Bosons with frustrated hopping on the kagome lattice at filling 1/3

Each site of the infinite kagome lattice (corner-sharing triangles) holds any number of bosons, n = b†b. A site has 4 neighbours.
H = Σ_⟨ij⟩ K_ij + Σ u_i, with K_ij = b_i†b_j + h.c. and u = 5n(n − 1).
Bound e, the lowest energy per site at mean density ⟨n⟩ = 1/3.

Bounds and percentage ranges are rounded outwards (lower ends down, upper ends up). Gaps and other percentages come from the printed numbers.

Anderson's bound writes H as a sum of overlapping cluster Hamiltonians h, each at least its lowest level. A chemical potential handles the density: replacing u by v = u + 4n shifts e by 4/3. Each h conserves N = Σ n, so small N can be diagonalized (levels at or near the minimum are rounded down, to certified floors). For the tail of large N, h is bounded by a sum of one-site floors, since ±K_ij ≤ n_i + n_j.
A bond has h = K₁₂ + ¼(v₁ + v₂). On |0, 2⟩, |1, 1⟩, |2, 0⟩ it is [9/2, √2, 0; √2, 2, √2; 0, √2, 9/2]. For N = 0…2 the lowest levels are 0, −0.0001, 0.892. For whole n the floor is 1.25n² − 1.25n ≥ 0 on each end, so h ≥ 0 for all N. So e ≥ −4/3 + 2 × (−0.0001) ≥ −1.334.

For the star of bonds around a site, let h be 0.53u + 1.49n at the centre, plus the mean of 0.47u + 1.42n + 2K over its 4 neighbours. For N = 0…5 the lowest levels are 0, −0.2274, −0.2273, −0.051, 0.313, 0.963. For whole n the floor is 2.65n² − 3.16n ≥ n − 1.51 on the centre and 0.5875n² − 0.7325n ≥ n − 1.145 on each of 4 tips, so h ≥ N − 6.09, which is at least −0.09 from N = 6 on. The stars add up to H with u replaced by u + 2.91n, so e ≥ −0.97 − 0.2274 ≥ −1.198.

Trial states bound e from above. The best Gutzwiller product of one-site states that was found has probabilities P(0), P(1), … ≈ 0.671, 0.324, 0.005, <0.001, … with |⟨b⟩| = 0.52; its phases are optimized over a 3-site cell. From its unrounded amplitudes, on-site energy 0.0453 and hopping −0.5428 give e ≤ −0.497. Products of clusters of 2 sites, holding 1/4 of the bonds, give −0.504. Those of 3 sites, holding 1/2 of the bonds, give −0.511.

In the table, a cluster's bonds first have equal weights within a class, each with its share of its ends. Then each u, n and bond gets its own weight. The chemical potential is optimized for every entry. Sectors up to the listed N are certified one by one. A double star is a bond and every bond that touches it. A star's rim is the bonds among its tips. 'With all neighbours' adds every adjacent site, and all bonds among them. An asterisk means that the tail's floor is reached, so a higher N could do better. Gaps from the reweighted bounds to −0.511 are relative to T = 0.551, the size of the hopping energy in the cluster product.
clusters | sites | N ≤ | states in the largest sector | e ≥ (equal) | e ≥ (reweighted) | gap | seconds
bonds | 2 | 24 | 25 | −1.334 | −1.334 | 149% | 0.1
pairs of adjacent bonds | 3 | 4 | 15 | −1.334 | −1.334 | 149% | 0.05
triangles | 3 | 4 | 15 | −0.667 | −0.667 | 28% | 0.03
stars | 5 | 6 | 210 | −1.198 | −1.198 | 125% | 0.2
stars with their rims | 5 | 7 | 330 | −0.667 | −0.617 | 19% | 0.5
double stars | 7 | 8 | 3003 | −1.020* | −0.657* | 26% | 16
bonds with all neighbours | 7 | 8 | 3003 | −0.728* | −0.643* | 24% | 14

Once averaged over the lattice's symmetries, a state has the same ⟨n⟩, ⟨u⟩ and ⟨K⟩ throughout each class, and reweighting exploits that. The optimum of the equally weighted stars with their rims has these uncertified averages:
part | averages | its best share of the class's u or K
α: 1 site of degree 4 | ⟨n⟩ = 0.00, ⟨u⟩ = 0.000 | 0.32
β: 4 sites of degree 2 | ⟨n⟩ = 0.49, ⟨u⟩ = 0.000 | 0.68
4 bonds α–β | ⟨K⟩ = 0.00 | 0.71
2 bonds β–β | ⟨K⟩ = −0.98 | 0.29
After reweighting, ⟨u⟩ = 0.016 on sites and ⟨K⟩ = −0.32 on bonds. Leaving the weights of n, of u or of the bonds unoptimized gives −0.621, −0.617 or −0.629. With all weights free, also making equivalent sites agree on every P(n) up to n = 4 adds nothing visible. At the reweighted optimum (−0.617) the 5-site cluster has N = 1 and 2 with weights 0.33 and 0.67, and P(n) ≈ 0.668, 0.330, 0.002, <0.001, … on a site of degree 4, against 0.671, 0.325, 0.004, <0.001, … in the cluster product. Thus −0.617 ≤ e ≤ −0.511, and the Gutzwiller bound is too high by 2.5% to 22% of T.

With the hopping scaled by s, using reweighted stars with their rims:
s | e ≥ | Gutzwiller e ≤ | its largest |⟨b⟩|
1/4 | −0.151 | −0.114 | 0.49
1/2 | −0.304 | −0.236 | 0.50
3/4 | −0.460 | −0.364 | 0.51
5/4 | −0.776 | −0.635 | 0.53
3/2 | −0.936 | −0.777 | 0.54
2 | −1.259 | −1.069 | 0.55
As e is concave in s, the true hopping energy at s = 1 is at least (−1.259 + 0.511)/1 = −0.748 and at most (−0.511 + 0.151)/0.75 = −0.48.